Casimir bounds for Fe₅Cr₃ as an 8-site fragment of the triangular lattice

Sites 1, 3, 7 are Cr³⁺ (s = 3/2); sites 2, 4, 5, 6, 8 are Fe³⁺ (s = 5/2). H = Σ J Sᵢ·Sⱼ over 14 bonds (model values, cm⁻¹):
J = 40 on 2–4, 2–5, 4–5, 5–6, 5–8, 6–8
J = 30 on 1–2, 1–4, 2–3, 3–5, 3–6, 4–7, 5–7, 7–8
Bound E₀, the lowest of its 497,664 energies, by splitting H into solvable pieces.

Bounds are rounded outwards (lower ones down, upper ones up). Gaps, the slack and its shares come from the printed numbers.

If H is a sum of pieces, E₀ is at least the sum of their lowest eigenvalues. S(A) sums the spins on the sites A, so S(A)² = Σ s(s+1) + 2Σ Sᵢ·Sⱼ. Two such spins of sizes a and b, coupled to c (written a ⊗ b → c), have S(A)·S(B) = [c(c+1) − a(a+1) − b(b+1)]/2. Images are under (2 4)(3 7)(6 8).

Minimizing each bond, E₀ ≥ −8×30×(3/2)×(5/2 + 1) − 6×40×(5/2)×(5/2 + 1) = −3360. That would need S₅·S(2,3,4,6,7,8) = −4×8.75 − 2×5.25 = −45.5, below its minimum −35.

A star is a site with some of its neighbours. A linear program shares the couplings among stars:
  20 S₅·S(2,3,4,6,7,8) ≥ −20×(5/2)×(13 + 1) = −700
  20 S₂·S(1,3,4,5) ≥ −20×(5/2)×(8 + 1) = −450; likewise S₄·S(1,2,5,7)
  10 S₃·S(2,5,6) ≥ −10×(3/2)×(15/2 + 1) = −127.5; likewise S₇·S(4,5,8)
  20 S₆·S(3,5,8) ≥ −20×(5/2)×(13/2 + 1) = −375; likewise S₈·S(5,6,7)
  10 S₁·S(2,4) ≥ −10×(3/2)×(5 + 1) = −90
Pairs in several pieces get their full J: 20 + 10 = 30 on 1–2, 2–3, 3–5, 3–6; 2×20 = 40 on 2–4, 2–5, 5–6, 6–8 (and pairs equivalent by symmetry). So E₀ ≥ −700 − 2×450 − 2×127.5 − 2×375 − 90 = −2695. No weights do better: ⟨Sᵢ·Sⱼ⟩ = −4.5 on 1–2, 1–4; −4.75 on 2–3, 4–7; −6.25 on 2–4, 5–6, 5–8; −7 on 2–5, 4–5; −4.25 on 3–5, 5–7; −3.75 on 3–6, 7–8; −8.75 on 6–8 obeys all such inequalities at this energy. But it makes S(5,6,8)² = 26.25 + 2×(−2×6.25 − 8.75) = −16.25, below its minimum 0.75.

Adding triangles:
  15 S(1,2,4)² ≥ 15×(1/2)×(3/2) = 11.25
  15 S(2,3,5)² ≥ 15×(1/2)×(3/2) = 11.25; likewise S(4,5,7)²
  5 S(2,4,5)² ≥ 5×(1/2)×(3/2) = 3.75
  20 S(5,6,8)² ≥ 20×(1/2)×(3/2) = 15
  30 S₃·S₆ ≥ −30×(3/2)×(5/2 + 1) = −157.5; likewise S₇·S₈
Pairs in several pieces get their full J: 30 + 10 = 40 on 2–4, 2–5 (and pairs equivalent by symmetry). Subtract the squares' s(s+1) terms, 45×3.75 + 165×8.75 = 1612.5. So E₀ ≥ 11.25 + 2×11.25 + 3.75 + 15 − 2×157.5 − 1612.5 = −1875. Bicliques such as S(1,5)·S(2,4) gain nothing.

S(A)², S(B)² and S(A)·S(B) commute, so mixed pieces are solvable too, bonded or not:
  37.4 S₅·S(2,3,4,6,7,8) + 8.7 S(2,3,4,6,7,8)² is least at 5/2 ⊗ 5 → 5/2: 37.4×(−15) + 8.7×30 = −300
  7.6 S₁·S(2,4,6,8) + 1.3 S(2,4,6,8)² is least at 3/2 ⊗ 4 → 5/2: 7.6×(−7.5) + 1.3×20 = −31
  −8.7 S₃·S(4,5,7,8) + 1.3 S(4,5,7,8)² is least at 3/2 ⊗ 5 → 13/2: −8.7×7.5 + 1.3×30 = −26.25 [2 images]
  −10 S₆·S(1,2,4,7) + 5 S(1,2,4,7)² is least at 5/2 ⊗ 2 → 9/2: −10×5 + 5×6 = −20 [2 images]
  −10 S₂·S(6,7,8) + 5 S(6,7,8)² is least at 5/2 ⊗ 5/2 → 5: −10×6.25 + 5×8.75 = −18.75 [2 images]
  −8.7 S₃·S(1,4,8) + 1.2 S(1,4,8)² is least at 3/2 ⊗ 9/2 → 6: −8.7×6.75 + 1.2×24.75 = −29.025 [2 images]
  −1.3 S₁·S₃ ≥ −1.3×(3/2)×(3/2) = −2.925; likewise S₁·S₇
  −5 S₂·S₆ ≥ −5×(5/2)×(5/2) = −31.25; likewise S₄·S₈
  −1.3 S₃·S₅ ≥ −1.3×(3/2)×(5/2) = −4.875; likewise S₅·S₇
Pairs in several pieces get their full J: 2×10 + 7.6 + 2.4 = 30 on 1–2; 10 − 1.3 − 8.7 = 0 on 1–3; 7.6 + 2.4 − 10 = 0 on 1–6; 17.4 + 10 + 2.6 = 30 on 2–3, 3–6; 17.4 + 2×10 + 2.6 = 40 on 2–4, 6–8; 37.4 + 2.6 = 40 on 2–5, 5–6; 17.4 + 2×2.6 + 2.4 − 5 − 2×10 = 0 on 2–6; 17.4 + 10 − 2×8.7 − 10 = 0 on 2–7, 3–8; 17.4 + 2.6 − 2×10 = 0 on 2–8; 37.4 + 2.6 − 1.3 − 8.7 = 30 on 3–5; 17.4 − 2×8.7 = 0 on 3–7 (and pairs equivalent by symmetry). Subtract the squares' s(s+1) terms, 92.6×8.75 + 52.4×3.75 = 1006.75. So E₀ ≥ −300 − 31 − 2×26.25 − 2×20 − 2×18.75 − 2×29.025 − 2×2.925 − 2×31.25 − 2×4.875 − 1006.75 = −1603.9.

Any state's mean energy bounds E₀ from above. A collinear state with 2, 6, 7 down frustrates 1–4, 3–5, 4–5, 5–8 and gives −4×250 − 6×112.5 + 2×112.5 + 2×250 = −950. In a coupled state Sᵢ acts as gᵢS(A) (projection theorem), with g = 1 at first. Joining A to B adds the energy K times the product S(A)·S(B), where K = Σ J gᵢgⱼ over the bonds between them:
  Align S(1,5) to 4: g = 3/8 for s = 3/2 and 5/8 for s = 5/2.
  Align S(2,6) to 5: g = 1/2.
  Align S(4,8) to 5: g = 1/2.
  S(4,8) with S₇, 5 ⊗ 3/2 → 7/2: product (15.75 − 30 − 3.75)/2 = −9, K = 2×30×(1/2) = 30, energy −270; g scales by (30 − 9)/15.75 = 4/3 and −1/3.
  S(1,5) with S(4,7,8), 4 ⊗ 7/2 → 7/2: product (15.75 − 20 − 15.75)/2 = −10, K = 30×(3/8)×(2/3) + 2×40×(5/8)×(2/3) + 30×(−1/3)×(5/8) = 415/12, energy −2075/6; g scales by (20 − 10)/15.75 = 40/63 and 23/63.
  S(1,4,5,7,8) with S₃, 7/2 ⊗ 3/2 → 5: product (30 − 15.75 − 3.75)/2 = 5.25, K = 30×(25/63) = 250/21, energy 62.5; g scales by (15.75 + 5.25)/30 = 7/10 and 3/10.
  S(1,3,4,5,7,8) with S(2,6), 5 ⊗ 5 → 0: product (0 − 30 − 30)/2 = −30, K = 30×(1/6)×(1/2) + 2×30×(3/10)×(1/2) + 2×40×(23/135)×(1/2) + 2×40×(5/18)×(1/2) = 1589/54, energy −7945/9.
So E₀ ≤ −270 − 2075/6 + 62.5 − 7945/9 = −12925/9, with S = 0.

method | certified E₀ | relative gap to −1517.9
14 bonds | ≥ −3360.0 | 121%
+ 96 stars | ≥ −2695.0 | 78%
+ 7 triangles | ≥ −1875.0 | 24%
+ 7 bicliques | ≥ −1875.0 | 24%
16 pieces as above | ≥ −1603.9 | 5.7%
best mixed pieces found (0.2 s) | ≥ −1576.7 | 3.9%
SDP, ⟨O†O⟩ ≥ 0 for O linear in the spins (16 moments, <0.1 s) | ≥ −1833.1 | 21%
SDP, O quadratic (230 moments, <0.1 s) | ≥ −1530.2 | 0.81%
collinear | ≤ −950.0 | 37%
coupled | ≤ −1436.1 | 5.4%
matrix-product state (76 multiplets kept, S = 0, 0.5 s) | ≤ −1517.9 | 0

Uncertified ⟨Sᵢ·Sⱼ⟩, averaged over images, in the matrix-product state (coupled state in brackets): −2.55 (−2.50) on 1–2, −3.85 (−4.50) on 2–3, −3.37 (−2.56) on 2–4, −3.93 (−4.17) on 2–5, 0.24 (2.08) on 3–5, −4.25 (−4.50) on 3–6, −2.53 (−4.17) on 5–6, −6.03 (−2.56) on 6–8. The last split's slack, −1517.9 + 1603.9 = 86, divides among its pieces by how far their means in that state (from unrounded correlations) exceed their minima:
piece | mean | minimum | share with images
−10 S₆·S(1,2,4,7) + 5 S(1,2,4,7)² | −9 | −20 | 26%
−8.7 S₃·S(4,5,7,8) + 1.3 S(4,5,7,8)² | −20.3 | −26.25 | 14%
−10 S₂·S(6,7,8) + 5 S(6,7,8)² | −13.5 | −18.75 | 12%
−1.3 S₃·S₅ | −0.3 | −4.875 | 11%
−8.7 S₃·S(1,4,8) + 1.2 S(1,4,8)² | −24.9 | −29.025 | 10%
37.4 S₅·S(2,3,4,6,7,8) + 8.7 S(2,3,4,6,7,8)² | −292.4 | −300 | 9%
−5 S₂·S₆ | −27.8 | −31.25 | 8%
−1.3 S₁·S₃ | −0.2 | −2.925 | 6%
7.6 S₁·S(2,4,6,8) + 1.3 S(2,4,6,8)² | −26.9 | −31 | 5%
Rounding makes the shares total 101%.